Where are the electrons of Lr²⁺?

The lawrencium ion Lr²⁺ has 101 electrons and a fixed nucleus, with H = Σᵢ(−½∇ᵢ² − 103/rᵢ) + W (continuum, nonrelativistic, atomic units), where W sums 1/rᵢⱼ over 5050 pairs. Let n count the electrons within R of the nucleus. Bound ⟨n⟩ in an exact ground state, of energy E, for R = 0.019, 0.065, 0.17, 0.44 and 2.5 bohr.

Bounds are rounded outwards (lower ones down, upper ones up). The gap and percentages come from the printed numbers.

The Hartree–Fock determinant [Rn] 5f¹⁴ 6d ²D gives E ≤ −33557. So for any number t, a lower bound L on H + tn gives, in the ground state, t⟨n⟩ ≥ L − E ≥ L + 33557. Smearing the 101 electrons to Gaussians of width s lowers their repulsion, and their difference from a screening charge (charges q shaped like exp(−r²/a²)) has a positive Coulomb energy. Dropping that square gives Onsager's inequality W ≥ Σᵢu(rᵢ) − D, with u(r) = maxₛ[Σq erf(r/√(a² + s²))/r − 1/(√(2π)s)] and D = ΣΣqq′/√(π(a² + a′²)). That leaves independent electrons, whose lowest levels we add up. At t = 0, (q, a) = (3.6, 0.02), (15.7, 0.075), (38.4, 0.23), (41.1, 0.73) gives D ≤ 12907.34 (the unrounded sum of self-energies near 259, 1311, 2558, 923 and cross terms near 822, 676, 229, 2812, 992, 2327). At a few radii, with one term for each Gaussian and the smeared electron's self-energy last, adding the terms as rounded:

r | best s | u(r) | screened charge 103 − ru
0.01 | 0.011 | 167 + 232 + 188 + 64 − 36 = 615 | 96.9
0.03 | 0.016 | 108 + 220 + 187 + 63 − 25 = 553 | 86.4
0.1 | 0.034 | 36.0 + 143.5 + 175.5 + 63.1 − 11.7 = 406.4 | 62.4
0.3 | 0.081 | 12.0 + 52.3 + 117.5 + 59.8 − 4.9 = 236.7 | 32.0
1 | 0.27 | 3.60 + 15.70 + 38.40 + 38.26 − 1.48 = 94.48 | 8.5
3 | 1.2 | 1.20 + 5.23 + 12.79 + 13.67 − 0.33 = 32.56 | 5.3

Lower bounds on the filled levels of −½∇² − 103/r + u are 1s² −4704.33, 2s² −841.51, 2p⁶ −819.58, 3s² −222.93, 3p⁶ −211.36, 3d¹⁰ −189.10, 4s² −60.80, 4p⁶ −55.14, 4d¹⁰ −44.37, 4f¹⁴ −29.32, 5s² −14.60, 5p⁶ −12.20, 5d¹⁰ −7.85, 6s² −3.17, 5f¹⁴ −2.52, 6p⁶ −2.52, 6d −1.57, so E ≥ −21160.01 − 12907.34 ≥ −34068. That gap, 511 or 1.5% of the upper bound's size, gets divided by t, so t can't be small, while a large t distorts the atom.

The term tn is a barrier of radius R for t > 0, which bounds the count from below, and a well for t < 0, which bounds it from above. The screening is refitted each time. The table has the best t tried from a round series, and, if that gives information, a smaller and a larger one.

R | t | L | count
0.019 | 1000 | −32192 | ≥ 1.3
0.019 | 2000 | −30491 | ≥ 1.5
0.019 | 5000 | −26668 | ≥ 1.3
0.019 | −1000 | −36129 | ≤ 2.6
0.019 | −2000 | −38401 | ≤ 2.5
0.019 | −5000 | −47090 | ≤ 2.8
0.065 | 200 | −32146 | ≥ 7.0
0.065 | 500 | −29594 | ≥ 7.9
0.065 | 1000 | −26436 | ≥ 7.1
0.065 | −200 | −36177 | ≤ 13.1
0.065 | −500 | −39759 | ≤ 12.5
0.065 | −1000 | −47002 | ≤ 13.5
0.17 | 70 | −32132 | ≥ 20.3
0.17 | 150 | −30114 | ≥ 22.9
0.17 | 300 | −27141 | ≥ 21.3
0.17 | −70 | −36190 | ≤ 37.7
0.17 | −150 | −38903 | ≤ 35.7
0.17 | −300 | −44791 | ≤ 37.5
0.44 | 30 | −32310 | ≥ 41.5
0.44 | 70 | −30264 | ≥ 47.0
0.44 | 150 | −27483 | ≥ 40.4
0.44 | −20 | −35299 | ≤ 87.1
0.44 | −50 | −37276 | ≤ 74.4
0.44 | −100 | −41332 | ≤ 77.8
2.5 | 15 | −32744 | ≥ 54.2
2.5 | 30 | −31602 | ≥ 65.1
2.5 | 70 | −29097 | ≥ 63.7
2.5 | −700 | −104765 | ≤ 101.8 (no information)

For the barrier of height 2000 and radius 0.019, (q, a) = (3.5, 0.023), (15.7, 0.078), (38.5, 0.23), (41.3, 0.74) gives D ≤ 12711.26 and, per electron, the lower bounds 1s² −3358.39, 2p⁶ −763.67, 2s² −733.05, 3s² −199.14, 3p⁶ −197.15, 3d¹⁰ −191.47, 4s² −54.41, 4p⁶ −51.33, 4d¹⁰ −45.14, 4f¹⁴ −29.97, 5s² −12.85, 5p⁶ −11.21, 5d¹⁰ −8.06, 6s² −2.80, 5f¹⁴ −2.62, 6p⁶ −2.30, 6d −1.50, so H + tn ≥ −17779.70 − 12711.26 ≥ −30491. Hence ⟨n⟩ ≥ (−30491 + 33557)/2000 ≥ 1.5.

For the well of depth 2000 and radius 0.019, (q, a) = (4.3, 0.019), (15.3, 0.074), (38.7, 0.23), (40.8, 0.74) gives D ≤ 13209.79 and, per electron, the lower bounds 1s² −6244.40, 2p⁶ −925.74, 2s² −914.72, 3s² −237.92, 3p⁶ −236.09, 3d¹⁰ −185.55, 4s² −64.66, 4p⁶ −61.71, 4d¹⁰ −43.18, 4f¹⁴ −28.18, 5s² −15.59, 5p⁶ −13.88, 5d¹⁰ −7.47, 6s² −3.20, 6p⁶ −2.61, 5f¹⁴ −2.23, 6d −1.42, so H + tn ≥ −25190.32 − 13209.79 ≥ −38401. Hence ⟨n⟩ ≤ (−38401 + 33557)/(−2000) ≤ 2.5.

Taking the best rows, and that the count lies between 0 and 101:

R | subshells with ⟨r⟩ < R | determinant's count | certified count | enclosed charge 103 − ⟨n⟩
0.019 | 1s | 2.0 | 1.5 to 2.5 | 100.5 to 101.5
0.065 | 1s 2s 2p | 10.0 | 7.9 to 12.5 | 90.5 to 95.1
0.17 | 1s 2s 2p 3s 3p 3d | 28.5 | 22.9 to 35.7 | 67.3 to 80.1
0.44 | 1s 2s 2p 3s 3p 3d 4s 4p 4d 4f | 59.8 | 47.0 to 74.4 | 28.6 to 56.0
2.5 | 1s 2s 2p 3s 3p 3d 4s 4p 4d 4f 5s 5p 5d 5f 6s 6p 6d | 100.1 | 65.1 to 101.0 | 2.0 to 37.9

The intervals span 50%, 46%, 45%, 46% and 36% of the determinant's counts. On average at most 35.9 electrons lie beyond 2.5 bohr.